The Hartree–Fock weight in triplet SbH, from energy moments

SbH has a bond of 1.72 Å, with z pointing from Sb to H. Ĥ is the Coulomb Hamiltonian of 6 electrons (18 more are frozen) in 10 orbitals: 4σ² 5σ² 3π² of Hartree–Fock (ROHF) in def2-TZVP (whose core potential replaces a further 28 electrons, not counted in the labels), and the 6 virtual combinations with the largest summed exchange integrals with them. Its rounded integrals define a finite-basis problem, not the continuum one. Energies are in mEh, with totals counted from E(ROHF) = −239.831 Eh. The spin-averaged Fock levels are 4σ −677, 5σ −410, 3π −145, 6σ 572, 2δ 783, 4π 789 and 7σ 1085. Percentages are uncertified weights of vectors in excitations i → a of the ROHF determinant (only the largest are listed).

ψ is the lowest of 1746 ³A₂ states (in C₂v), with energy E₀. Bound w = |⟨Φ|ψ⟩|², for the ROHF determinant Φ, from its Lanczos coefficients a_k (diagonal) and b_k, which encode its energy moments, and a sharp floor under the second level. Bounds are rounded outwards. Widths are taken from the printed bounds; other table entries, intermediate steps and diagnostics use unrounded values.

As exceptions, (V/D)², the share of the variance and the share of the slack come from the printed numbers.

The second ³A₂ level (88% 5σ → 6σ), rounded down, is β = 537. A verified Cholesky factorization of Ĥ − β plus a rank-one term proves that only ψ lies below it (this step needs the whole matrix, and is not timed below). So w is Φ's whole weight below 537. These are the heaviest excitations in ψ, each with the norm V and mean energy D of its part of ĤΦ, and the first-order weight (V/D)² (all uncertified):
excitation | coupling V | energy D | (V/D)² | weight in ψ
4σ → 2δ | 100 | 1163 | 0.0074 | 0.0064
5σ² → 6σ² | 107 | 1424 | 0.0056 | 0.0052
5σ → 2δ | 50 | 945 | 0.0028 | 0.0026
4σ → 6σ | 51 | 928 | 0.0030 | 0.0024
4σ 5σ → 3π 4π | 72 | 1348 | 0.0029 | 0.0022

Their V² make up 37% of the variance, b₁² = 291.59². With a₁ = 0, Cantelli's inequality gives w ≥ 537²/(537² + 291.59²) ≈ 0.772. Next, a₂ = 1764.83, so the Ritz values are 882.415 ∓ √(882.415² + 291.59²) = −46.93 and 1811.76. As E₀ is below the first, averaging (Ĥ − 1811.76)² in Φ gives w ≤ (291.59² + 1811.76²)/1858.69² ≈ 0.975 (Gauss). For the other side, the pivots of the Lanczos matrix minus β start from d₁ = −537, with d₂ = 1764.83 − 537 + 291.59²/537 = 1386.2. Closing the chain with a* = β + b₂²/d₂ = 537 + 556.62²/1386.2 = 760.5 makes β an eigenvalue, with the levels −58.8, 537 and 2047.2 (Gauss–Radau) and the lowest eigenvector (1, −0.2017, 0.1370). No spectrum with these moments has less weight below β (Chebyshev–Markov–Stieltjes), so w ≥ 1/(1 + 0.2017² + 0.1370²) ≈ 0.943.

Repeating this for 7 steps (10 ms to find a_k and b_k), the lowest levels also enclose E₀ (Lehmann, Ritz). The last column uses the uncertified w = 0.96727:
k | a_k | b_k | d_k | a* | E₀ ≥ | E₀ ≤ | w ≥ | w ≤ | width/(1 − w)
1 | 0 | 292 | −537 | 379 | −158.4 | 0 | 0.772 | 1 | 7.0
2 | 1765 | 557 | 1386 | 761 | −58.9 | −46.9 | 0.943 | 0.975 | 0.98
3 | 2369 | 1016 | 1609 | 1179 | −52.5 | −50.3 | 0.9624 | 0.9696 | 0.22
4 | 2937 | 1231 | 1759 | 1398 | −51.46 | −51.01 | 0.9660 | 0.9680 | 0.061
5 | 3198 | 1401 | 1799 | 1627 | −51.28 | −51.16 | 0.96692 | 0.96752 | 0.018
6 | 3879 | 1679 | 2252 | 1789 | −51.224 | −51.193 | 0.96718 | 0.96738 | 0.0061
7 | 3611 | 1674 | 1822 | 2076 | −51.2128 | −51.2034 | 0.967254 | 0.967320 | 0.0020

At k = 3, 68% of the slack is in the lower bound, whose spectrum puts 0.013 at 537. The true second level has 0.00063, and the heaviest excited levels have 0.0031 at 937 (72% 4σ → 6σ), 0.0028 at 1321 (65% 4σ 5σ → 3π 4π) and 0.0023 at 1647 (49% 5σ 3π → 2δ 4π), uncertified. Lowering β to 243 or 66 would leave w ≥ 0.947 or 0.866. Knowing E₀ = −51.21 would give Eckart's w ≥ 537/588.21 ≈ 0.912, and Gordon's w ≤ 1/(1 + (51.21/291.59)²) ≈ 0.971, and then [0.9633, 0.9679] at k = 2, [0.96660, 0.96741] at k = 3 and [0.96713, 0.96732] at k = 4.

Varying Sb–H, with new orbitals each time:
Sb–H | b₁ | a₂ | b₂ | β | w ≥ (Cantelli) | w at k = 2 | w later | heaviest excitation
1.50 Å | 300 | 1968 | 616 | 689 | 0.840 | [0.956, 0.979] | [0.9702, 0.9719] at k = 4 | 0.54% 4σ → 2δ
1.72 Å | 292 | 1765 | 557 | 537 | 0.772 | [0.943, 0.975] | [0.9660, 0.9680] at k = 4 | 0.64% 4σ → 2δ
2.00 Å | 283 | 1580 | 542 | 377 | 0.639 | [0.913, 0.971] | [0.9579, 0.9616] at k = 4 | 1.1% 5σ² → 6σ²
2.30 Å | 278 | 1462 | 563 | 258 | 0.461 | [0.854, 0.968] | [0.9478, 0.9517] at k = 5 | 1.9% 5σ² → 6σ²
2.80 Å | 275 | 1363 | 610 | 143 | 0.213 | [0.692, 0.964] | [0.9255, 0.9285] at k = 8 | 3.6% 5σ² → 6σ²

So w falls at each step from 1.50 Å to 2.80 Å.